Josephson array at offset charge 1/3 on the honeycomb lattice with second neighbours: moment bootstrap

On the infinite honeycomb lattice with second neighbours (short bonds to first and long bonds to second neighbours), each site has a phase θ and an integer charge n = −i∂/∂θ. A site has 3 short bonds and 6 long bonds. With ν = n − 1/3 and θ_ij = θ_i − θ_j,
H = ½ Σ ν_i² − 0.05 Σ_short cos θ_ij − 0.025 Σ_long cos θ_ij.
Bound the ground-state energy per site, e.

Bounds and proved ranges are rounded outwards (lower ends down, upper ends up). Gaps come from the rounded bounds.

A first lower bound is an uncertainty relation. Let C + iS = 0.05 Σ_short exp i(θ − θ_j) + 0.025 Σ_long exp i(θ − θ_j) around a site, so that C² + S² ≤ 0.09. For A = ν − i(0.8)S, A†A ≥ 0 reads ν² ≥ 0.8C − 0.64S². A site's energy is at least ½ν² − ½C ≥ 0.32C² − 0.1C − 0.0288, so e ≥ −0.037. Using instead ν² ≥ 1/9 and C ≤ 0.3 gives −17/180.

Trial states give the upper bounds 0.05524 from a mean-field product with ⟨n⟩ = 0.04 and |⟨exp iθ⟩| = 0.24; 0.05414 from a product of clusters of 4 sites. A pair gas starts from n = 0 everywhere, with energy 0.05556. Exciting a bond to the normalized first-order correction to its two sites costs Δ = 1, with matrix element τ = 0.03536 and 0.01768 on short and long bonds. Let ψ be the square root of a distribution that excites disjoint bonds with weight y² each, y = 0.035 and 0.017. As ψ ≥ 0 and no off-diagonal element of H is positive, other hops can be dropped, and a bond that is excited with probability w adds at most w(Δ − 2τ/y). The monomer–dimer recursion gives w ≥ 0.001213 and 0.0002859. With 3/2 and 3 bonds per site that adds at most −0.00278, so e ≤ 0.05278.

The bootstrap works with the moments of a large periodic lattice's ground state, which stays a ground state when averaged over the space group, complex conjugation and the global phase. Let 1 be a neighbour of site 0 across a short bond and 2 be a neighbour across a long bond, with a prime for another such neighbour, and average over the choices. Products are Weyl-ordered. Then
e = ½⟨ν²⟩ − 0.075⟨cos(θ₀ − θ₁)⟩ − 0.075⟨cos(θ₀ − θ₂)⟩.
Minimizing this under constraints that the ground state obeys gives a lower bound. For any operators O, the matrix ⟨O†O′⟩ is positive (positivity), and ⟨[H, O]⟩ = 0 (stationarity). As no O can lower the energy, the matrix G(O, O′) = ½⟨O†[H, O′] + O′†[H, O]⟩ is positive too (stability). For example,
⟨[H, ν₀ exp i(θ₀ − θ₁)]⟩ = −0.025 − 0.05⟨cos(θ₁ − θ₁′)⟩ − 0.075⟨cos(θ₁ − θ₂)⟩ − ⟨ν₀ν₁ cos(θ₀ − θ₁)⟩ + ⟨ν₀² cos(θ₀ − θ₁)⟩ + 0.025⟨cos(2θ₀ − 2θ₁)⟩ + 0.05⟨cos(2θ₀ − θ₁ − θ₁′)⟩ + 0.075⟨cos(2θ₀ − θ₁ − θ₂)⟩ = 0
⟨[H, ν₀ exp i(θ₀ − θ₂)]⟩ = −0.0125 − 0.075⟨cos(θ₁ − θ₂)⟩ − (1/16)⟨cos(θ₂ − θ₂′)⟩ − ⟨ν₀ν₂ cos(θ₀ − θ₂)⟩ + ⟨ν₀² cos(θ₀ − θ₂)⟩ + 0.0125⟨cos(2θ₀ − 2θ₂)⟩ + 0.075⟨cos(2θ₀ − θ₁ − θ₂)⟩ + (1/16)⟨cos(2θ₀ − θ₂ − θ₂′)⟩ = 0
G(exp(iθ), exp(iθ)) = 1/2 + ⟨ν⟩
G(exp(−iθ), exp(−iθ)) = 1/2 − ⟨ν⟩
G(exp i(θ₀ − θ₁), exp i(θ₀ − θ₁)) = 1

The first rung is positivity for the operators 1, ν₀, and ν_j and exp ±iθ_0j for the 9 neighbours j of site 0. Later rungs add stationarity and stability, which grow with the moments in use, and these groups of operators (not counting any that the first rung has):
phases (10 operators): exp iθ within one step
doubles (18 operators): exp 2iθ_ij on bonds at site 0
kicks (112 operators): exp iθ_i times 1, ν_i, ν_j or exp iθ_ij, and adjoints, on the same bonds
currents (36 operators): ν_i exp ±iθ_ij there
integers: ⟨O†N(N − 1)O′⟩ is positive for phase factors O, as N = n₀ or n₀ + n_j is a whole number
Each dual certificate is checked in interval arithmetic. Its residual is controlled by a priori bounds from ⟨ν²⟩ ≤ 0.42, which holds because e is at most the energy of n = 0.

Each row keeps the earlier constraints. Where there was a choice, the first column shows the gap that each candidate would leave, and the best was taken. Gaps to 0.05278 are relative to the best trial state's gain over the state n = 0, which is 1/18 − 0.05278 ≈ 0.00278.
gap if added | added | moments | largest matrix | e ≥ | gap | seconds (other candidates excluded)
– | first rung | 37 | 29 | −0.01627 | 2484% | 0.02
phases 2484%, doubles 2377%, kicks 2065%, currents 2067%, integers 924%, stationarity 2484%, stability 2484% | integers | 408 | 29 | 0.02709 | 924% | 0.1
phases 823%, doubles 847%, kicks 196%, currents 186%, stationarity 719%, stability 924% | currents | 427 | 65 | 0.04761 | 186% | 0.3
phases 172%, doubles 184%, kicks 171%, stationarity 172%, stability 186% | kicks | 466 | 65 | 0.04802 | 171% | 0.4
phases 171%, doubles 169%, stationarity 145%, stability 171% | stationarity | 466 | 65 | 0.04875 | 145% | 0.4
phases 145%, doubles 140%, stability 144% | doubles | 502 | 83 | 0.04890 | 140% | 0.5
phases 140%, stability 139% | stability | 538 | 83 | 0.04891 | 139% | 0.7
– | phases | 538 | 83 | 0.04891 | 139% | 0.8
The last rung has 33 stationarity equations. Its gap is 2053% without integers, 168% without stationarity, 155% without currents, 144% without doubles, 140% without kicks, 140% without stability and still 139% without phases.

Some optimal moments of the first and last rungs follow. They are uncertified, and quantities at an optimum use their unrounded values. Extremizing a moment on the last rung, with the energy held below the best trial state's, proves a range for it. A dash marks a first-rung moment that isn't in e.
moment | first rung | last rung | proved range
⟨ν⟩ | – | −0.24 | −0.34 to −0.10
⟨ν²⟩ | 0.037 | 0.159 | 0.115 to 0.209
⟨cos(θ₀ − θ₁)⟩ | 0.23 | 0.21 | 0.03 to 0.36
⟨cos(θ₀ − θ₂)⟩ | 0.23 | 0.20 | 0.01 to 0.34
⟨ν₀ν₁⟩ | – | 0.05 | −0.04 to 0.12
⟨cos(2θ₀ − 2θ₁)⟩ | – | −0.006 | −0.041 to 0.050
The bounds leave open whether the mean charge ⟨n⟩ = ⟨ν⟩ + 1/3 is exactly 0. In all, 0.04891 ≤ e ≤ 0.05278.

With integers, currents, kicks, stationarity and doubles added, at other Josephson couplings:
factor | e ≥ | trial state's e | ⟨ν⟩
1/4 | 0.055363 | 0.055380 | −0.33339 to −0.33318
1/2 | 0.05469 | 0.05486 | −0.3338 to −0.3307
2 | −0.006 | 0.017 | −0.31 to 0.17
4 | −0.159 | −0.119 | −0.30 to 0.28